A strict-correlation bound on the ground state of three electrons hopping on 9 sites of a square lattice

A finite lattice model has three spin-polarized electrons, at most one per site. The sites are A (0,0), B (1,0), C (2,0), D (0,1), E (1,1), F (2,1), G (0,2), H (2,2), J (0,3):

  A B C
  D E F
  G   H
  J

The Coulomb pair energy 60/r is rounded to w = 60, 42, 30, 27, 21, 20, 19, 17 at squared distances r² = 1, 2, 4, 5, 8, 9, 10, 13. A trap 18r² around E gives the rounded site energies v = A 36, B 18, C 36, D 18, E 0, F 18, G 36, H 36, J 90. With n_i counting the particles on site i, the Hamiltonian is Ĥ = T + Σ v_i n_i + W, where W is the total repulsion and T hops with amplitude −t = −10 along the bonds AB, AD, BC, BE, CF, DE, DG, EF, FH, GJ. E₀ is its lowest eigenvalue.

Bounds are rounded outwards (lower ones down, upper ones up). Gaps come from the printed numbers.

The pair energies are
   B  C  D  E  F  G  H  J
A 60 30 60 42 27 30 21 20
B    60 42 60 42 27 27 19
C       27 42 60 21 30 17
D          60 30 60 27 30
E             60 42 42 27
F                27 60 21
G                   30 60
H                      27

Upper bounds. Without hopping, a best configuration (list of occupied sites) is BDF, with repulsion 42 + 42 + 30 = 114 and site energy 54, so E₀ ≤ 168. A trial vector from diagonalizing 84 states gives E₀ ≤ 131.81, with ⟨n⟩ = A 0.15, B 0.67, C 0.13, D 0.50, E 0.15, F 0.57, G 0.45, H 0.37, J 0.02 (rounding makes them total 3.01). Gaps are relative to the 36.19 that hopping gains.

Lower bounds. For any potential u, Ĥ = (T + Σ (v_i + u_i) n_i) + (W − Σ u_i n_i). The first part describes free fermions, and is at least the sum of its lowest filled levels, which are rounded down here. The second is classical, and is at least its minimum over the 84 configurations.
1. Take u = 0. The filled levels sum to −12.64 + 10.16 + 14.37 = 11.89. The classical minimum is 67, at ACJ. So E₀ ≥ 78.89 (gap 146%).
2. Take u = −v, which leaves bare hopping. The filled levels sum to −25.36 − 15.42 − 10.00 = −50.78. The classical minimum is 114 + 54 = 168, at BDF (tied with BDH and BFG). So E₀ ≥ 117.22 (gap 40%).
3. Take the mean field of the trial occupations, Σ_{j≠i} w_ij ⟨n_j⟩, rounded and shifted: u = (31, 7, 34, 18, 65, 13, 3, 7, 0). The filled levels sum to 15.36 + 24.15 + 25.70 = 65.21. The classical minimum is 114 − 130 = −16, at ACE. So E₀ ≥ 49.21 (gap 228%).
4. Maximize over u, which is Kohn–Sham theory with the strictly correlated functional, and round: u = (23, 35, 23, 37, 58, 37, 19, 19, 0). The filled levels sum to 30.76 + 41.34 + 46.53 = 118.63. The classical minimum is 105 − 100 = 5, at AEH (tied with AFG, BDF, BDH, BFG, CDH, CEG and CEJ). So E₀ ≥ 123.63 (gap 23%).

Before u is rounded, mixtures of the free ground states and of the classical minima share one density, A 0.23, B 0.56, C 0.21, D 0.48, E 0.22, F 0.52, G 0.41, H 0.35, J 0.02 (uncertified). The determinant of the filled levels is itself a trial state, with energy at most 135.6. The gap of 8.18 has two sources: the trial vector lies 2.37 above step 4's sum of levels and 5.81 above its classical minimum. Eight of the vector's likeliest configurations are
configuration | repulsion W | Σu | W − Σu above its minimum | probability
BDF | 42 + 42 + 30 = 114 | 109 | 0 | 0.192
BFG | 42 + 27 + 27 = 96 | 91 | 0 | 0.177
BDH | 42 + 27 + 27 = 96 | 91 | 0 | 0.137
BGH | 27 + 27 + 30 = 84 | 73 | 6 | 0.082
AFG | 27 + 30 + 27 = 84 | 79 | 0 | 0.056
CDH | 27 + 30 + 27 = 84 | 79 | 0 | 0.039
EFG | 60 + 42 + 27 = 129 | 114 | 10 | 0.026
ADF | 60 + 27 + 30 = 117 | 97 | 15 | 0.023

Changing the hopping, with u optimized anew and each gap relative to that hopping's gain:
t | E₀ ≥, with u = 0 | E₀ ≥, best u | E₀ ≤ | gap
1 | 102.6 | 165.05 | 166.14 | 59%
3 | 100.1 | 156.68 | 160.38 | 49%
10 | 78.8 | 123.63 | 131.81 | 23%
30 | −9.8 | 25.12 | 36.25 | 8.4%
100 | −355.0 | −327.47 | −315.04 | 2.6%